Glauber dynamics of a soft Widom–Rowlinson mixture on the three-leg tube

Every site of the three-leg tube (each site has 2 leg bonds and 2 rung bonds) has a particle A or B, or none (0). A configuration's weight has a factor 1/4 per leg bond that joins A to B, 0 per rung bond that joins A to B and 1/4 per particle. At rate 1 each site is redrawn given the rest. Bound the generator's least nonzero decay rate Δ, for all large periodic systems whose length is a multiple of 6 cells.

All bounds and ranges are rounded outwards (lower limits down, upper ones up). The percentage width comes from the printed bounds.

Dobrushin's bound. A one-site difference between two coupled copies heals at rate 1. It spreads to a neighbour no faster than its influence, the total variation by which it changes that neighbour's law. So Δ ≥ 1 − Σ influence. Throughout, outside neighbours are treated as independent, even if shared or adjacent, which only adds cases. A site's law, as one neighbour (the partner) changes, with one row for each value of its odds, up to symmetry:
other neighbours | odds A:0:B without the partner | odds if the partner is A, 0, B | influence
leg bond:
leg A, rung AB | 0:1:0 | 0:1:0, 0:1:0, 0:1:0 | 0
leg 0, rung 00 | 1:4:1 | 4:16:1, 1:4:1, 1:16:4 | 1/7
leg A, rung AA | 1:4:0 | 1:4:0, 1:4:0, 1:16:0 | 12/85
leg A, rung 0B | 0:16:1 | 0:64:1, 0:16:1, 0:16:1 | 48/1105
leg A, rung 00 | 4:16:1 | 16:64:1, 4:16:1, 1:16:1 | 23/162
rung bond:
leg A0, rung B | 0:16:1 | 0:1:0, 0:16:1, 0:16:1 | 1/17
leg AB, rung 0 | 1:16:1 | 1:16:0, 1:16:1, 0:16:1 | 1/17
leg 00, rung 0 | 1:4:1 | 1:4:0, 1:4:1, 0:4:1 | 1/5
leg AA, rung A | 1:4:0 | 1:4:0, 1:4:0, 0:1:0 | 1/5
leg A0, rung 0 | 4:16:1 | 1:4:0, 4:16:1, 0:16:1 | 1/5
leg AA, rung B | 0:64:1 | 0:1:0, 0:64:1, 0:64:1 | 1/65
leg AA, rung 0 | 16:64:1 | 1:4:0, 16:64:1, 0:64:1 | 1/5
Here 1 − (2·1/7 + 2·1/5) gives Δ ≥ 11/35.

Pairs. Minus the generator is a sum H of projectors hₓ = 1 − (conditional average over site x), which commute unless adjacent, so H² ≥ H + Σ{h,h′} over bonds. Also {h,h′} ≥ −c(h + h′), with c the two sites' maximal correlation given the rest. The largest distinct values:
bond | their odds without each other | joint weights | c²
leg | 1:4:1, 1:4:1 | [[4,16,1], [16,64,16], [1,16,4]] | 1/49
rung | 1:4:0, 0:4:1 | [[0,1,0], [0,4,1], [0,0,0]] | 1²/(1·5·5·1) = 1/25
So the largest c on each bond equals the largest influence, and this gains nothing on Dobrushin.

Clusters. A semidefinite program shares the products in H² among the bonds and the connected sets of k sites, so that each set's Σb{h,h′} + Σah is ≥ 0 for every boundary. Then Δ ≥ 1 − Σa, summed over the sets that contain a site.
k | shapes | boundary cases | Δ ≥ (each a constant) | Δ ≥ (each a depends on the neighbours) | unknowns in the latter | seconds
2 | 2 | 113 | 0.314 | 0.342 | 51 | 0.2
3 | 3 | 984 | 0.393 | 0.429 | 228 | 5
Without the positive products of non-neighbours, k = 3 gives 0.417.

Upper bound. Δ ≤ ⟨H²⟩/⟨H⟩ for any test function. Take Σεₓuₓ, with u = 1, 0, −1 on A, 0, B and ε of one sign. With dₓ = hₓuₓ, the ratio is 1 + 2Σ_bonds Re(ε*ε′)⟨dd′⟩/Σ_sites |ε|²⟨d²⟩. Each average lies between its extremes over all boundary conditions of a surrounding patch:
patch | ⟨d²⟩ | ⟨dd′⟩ leg | ⟨dd′⟩ rung | Δ ≤
8 sites (0.05 s) | 0.206 to 0.25 | −0.0289 to −0.0192 | −0.04 to −0.0278 | 0.624
10 sites (0.08 s) | 0.212 to 0.227 | −0.0253 to −0.0198 | −0.0331 to −0.0287 | 0.573
12 sites (0.3 s) | 0.213 to 0.222 | −0.0224 to −0.0204 | −0.0314 to −0.0288 | 0.557
Per cell, the last is 1 + (−6·0.0204 − 6·0.0288)/(3·0.222). So 0.429 ≤ Δ ≤ 0.557, a width of 23% of the upper bound.